An angle-dependent inverse-square term in three dimensions

In polar coordinates in three dimensions, let K = −∇² + r² + V(θ)/r² with V = 2 − cos²θ + 16 cos³θ (ħ²/2m = 1). Decide whether K is bounded below on states with L_z = 1, and if so enclose its lowest energy E₀ there.

Bounds are rounded outwards (lower ones down, upper ones up). Gaps and percentages come from the rounded numbers as printed.

Let Λ be the lowest level with L_z = 1 of the angular operator H = L² + V. The radial problem has Λ/r², so by Hardy's inequality K is bounded below in this sector if Λ > −1/4, and not if Λ < −1/4. Writing ψ = f(θ) sin θ e^(iϕ) turns H into −Δ + V on f, where Δf = f″ + 3f′ cot θ, with weight sin³θ, and V gains the constant 2. With c = cos θ ∈ [−1, 1] and the constant 2 included, V = 16c³ − c² + 4.

For real W(θ), integrating ‖f′ + Wf‖² by parts gives H = A†A + U, with A = d/dθ + W and U = V + div W − W², where div W = W′ + 3W cot θ. As A†A ≥ 0, Λ ≥ inf U, and a number lies under U if the difference can be written with no negative term. With W = (bc + a) sin θ, U = b²c⁴ + (2ab + 16)c³ + (a² − b² + 5b − 1)c² + (4a − 2ab)c − a² − b + 4, and inf U is largest near a = −0.960 and b = 2.47. For W = (12c/5 − 1) sin θ,
  div W = 12c² − 4c − 12/5 and W² = −144c⁴/25 + 24c³/5 + 119c²/25 − 24c/5 + 1
  U = 144c⁴/25 + 56c³/5 + 156c²/25 + 4c/5 + 3/5
  U − 27/50 = (144/25)(c² + 35c/36 + 1/16)² + (17/225)(c + 45/68)² + 3/680 ≥ 0
so Λ ≥ 27/50 = 0.54.

Take f = 1 − 3c + 3c², so that f′ = (3 − 6c) sin θ. Averaging over the normalized measure, ⟨cⁿ⁺²⟩/⟨cⁿ⟩ = (n + 1)/(n + 5) and odd moments vanish, so ⟨c²⟩ = 1/5, ⟨c⁴⟩ = 3/35 and ⟨c⁶⟩ = 1/21. Then
  norm = ⟨9c⁴ − 18c³ + 15c² − 6c + 1⟩ = 27/35 + 3 + 1 = 167/35
  kinetic = ⟨−36c⁴ + 36c³ + 27c² − 36c + 9⟩ = −108/35 + 27/5 + 9 = 396/35
  potential = ⟨144c⁷ − 297c⁶ + 258c⁵ − 75c⁴ − 50c³ + 59c² − 24c + 4⟩ = −99/7 − 45/7 + 59/5 + 4 = −167/35
and Λ ≤ (396/35 − 167/35)/(167/35) = 229/167 < 1.38.

So K is bounded below in this sector. Its Friedrichs extension has E₀ = 2(1 + √(Λ + 1/4)), which increases with Λ: E₀ ≥ 2(1 + √(79/100)) = 2 + √79/5 > 3.77 and E₀ ≤ 2(1 + √(1083/668)) = 2 + 19√501/167 < 4.55.

So 3.77 ≤ E₀ ≤ 4.55, a gap of 20% of E₀ itself. Numerically (uncertified) E₀ ≈ 3.997. On the same scale the lower bound misses it by 5.7%, and the upper by 14%.